Band bottom of a hexagonal array of quantum dots with plane group p31m

A particle in the infinite continuum has H = −∇²/(4π²) + V. The cell is spanned by two unit vectors 120° apart. With centres in fractional coordinates, V = −5 in discs of radius 0.1 centred at (1/3, 2/3) and (2/3, 1/3); V = −5 in discs of radius 0.07 centred at (0, 1/3), (1/3, 0) and (2/3, 2/3); and V = 0 elsewhere. Bound its least energy E₀.

Bounds are rounded outwards (lower ones down, upper ones up), and each term in a sum's upper bound is rounded up. Percentage widths come from the printed numbers.

The discs fill f = 2×π×0.1²/(√3/2) ≈ 0.072552 and 3×π×0.07²/(√3/2) ≈ 0.053326 of the cell. So ⟨V⟩ ≈ −0.62939, its variance is σ² ≈ 2.751, and −5 ≤ E₀ ≤ −0.629. Wave vectors are listed in the reciprocal basis, so exp(2πi G·r) is periodic for integers G = (h, j), and |G|² = (4/3)[h² + hj + j²]. The ground state is periodic, and every wave but the constant has kinetic energy t = |G|² ≥ 4/3. Temple's bound fails, since 4/3 − 5 doesn't exceed ⟨V⟩. Capping all those t at 4/3 lowers H to 4/3 + V minus 4/3 times the projector on the constant. So E is a lower bound if 4/3 + V − E is positive, with harmonic mean at least 4/3. At E = −3.883 that mean is 1/(0.072552/(4/3 − 1.117) + 0.053326/(4/3 − 1.117) + 0.874122/(4/3 + 3.883)) ≈ 1.3343.

The Fourier coefficients are V(G) = Σ V f F S, where F = 2J₁(x)/x at x = 2π|G| × radius, and S is the mean of exp(−2πi G·r) over the centres. Let w sum |V(G)|² over a set of equivalent G, so that by Parseval the w total σ². Off the constant, H ≥ t − 5, so by the Schur complement any E below −11/3 with Σ w/(t − 5 − E) ≤ ⟨V⟩ − E is a lower bound. Try E = −3.73, with F and w calculated from unrounded values:

G | count | t | x | F | S | w | w/(t − 1.27) ≤
(1, 0) | 6 | 4/3 | 0.73, 0.51 | 0.936, 0.968 | −0.5, 0 | 0.172798 | 2.7284
(1, 1) | 6 | 4 | 1.26, 0.88 | 0.815, 0.906 | 1, −0.5 − 0.866i | 0.4463 | 0.1635
(2, 0) | 6 | 16/3 | 1.45, 1.02 | 0.759, 0.876 | −0.5, 0 | 0.1137 | 0.0280
(2, 1) | 12 | 28/3 | 1.92, 1.34 | 0.605, 0.791 | −0.5, 0 | 0.1445 | 0.0180
(3, 0) | 6 | 12 | 2.18, 1.52 | 0.514, 0.737 | 1, 1 | 0.8792 | 0.0820
(2, 2) | 6 | 16 | 2.51, 1.76 | 0.393, 0.660 | 1, −0.5 + 0.866i | 0.1572 | 0.0107
(3, 1) | 12 | 52/3 | 2.62, 1.83 | 0.357, 0.636 | −0.5, 0 | 0.0502 | 0.0032
(4, 0) | 6 | 64/3 | 2.90, 2.03 | 0.258, 0.566 | −0.5, 0 | 0.0132 | 0.0007

The remaining 0.774, or 28% of σ², has t ≥ 76/3 and adds at most 0.0322. The total, 3.0667, is under ⟨V⟩ − E ≥ 3.1006, so E₀ ≥ −3.73, which beats −3.883.

Now keep all waves below t = Λ, and write [g] for a function's matrix in them. Schur's bound subtracts ([V²] − [V]²)/(Λ − 5 − E) from [V]. Capping the kinetic energy at Λ replaces [V] by [1/(Λ + V − E)]⁻¹ − Λ + E, since a positive g is at least [1/g]⁻¹. Either way, E is a lower bound if t plus that matrix has no eigenvalue below E.

waves | Λ | Ritz (upper) | Schur | capped | width/(⟨V⟩ − E₀) | time
1 | 4/3 | −0.62 | −4.40 | −3.89 | 543% | 3 ms
7 | 4 | −0.73 | −2.88 | −2.32 | 264% | 4 ms
19 | 28/3 | −0.96 | −1.67 | −1.49 | 88% | 4 ms
73 | 28 | −1.212 | −1.275 | −1.268 | 9.3% | 14 ms
199 | 76 | −1.227 | −1.241 | −1.240 | 2.2% | 0.1 s
595 | 676/3 | −1.2314 | −1.2336 | −1.2336 | 0.37% | 1.8 s

So −1.2336 ≤ E₀ ≤ −1.2314. The table's percentages take ⟨V⟩ − E₀ as 0.60201. From 73 waves on, the width falls about as Λ^−1.6. The Ritz state has kinetic energy 0.84, and 36% and 5.7% of its weight in the two sets of discs, which fill 7.3% and 5.3%.

Second-order perturbation theory has Σw/t ≈ 0.1296 + 0.1116 + 0.0213 + 0.0155 + 0.0733 + 0.0098 + 0.0029 + 0.0006, plus at most 0.0306. Its energy, in [−1.025, −0.993], is provably too high.

At other strengths:

V scaled by | ⟨V⟩ | capped, one wave | E₀ from 199 waves
−1 | 0.629 | 0.135 | [0.3807, 0.3836]
0.25 | −0.157 | −0.419 | [−0.1842, −0.1837]
1 | −0.629 | −3.883 | [−1.240, −1.227]
4 | −2.518 | −18.845 | [−12.48, −12.29]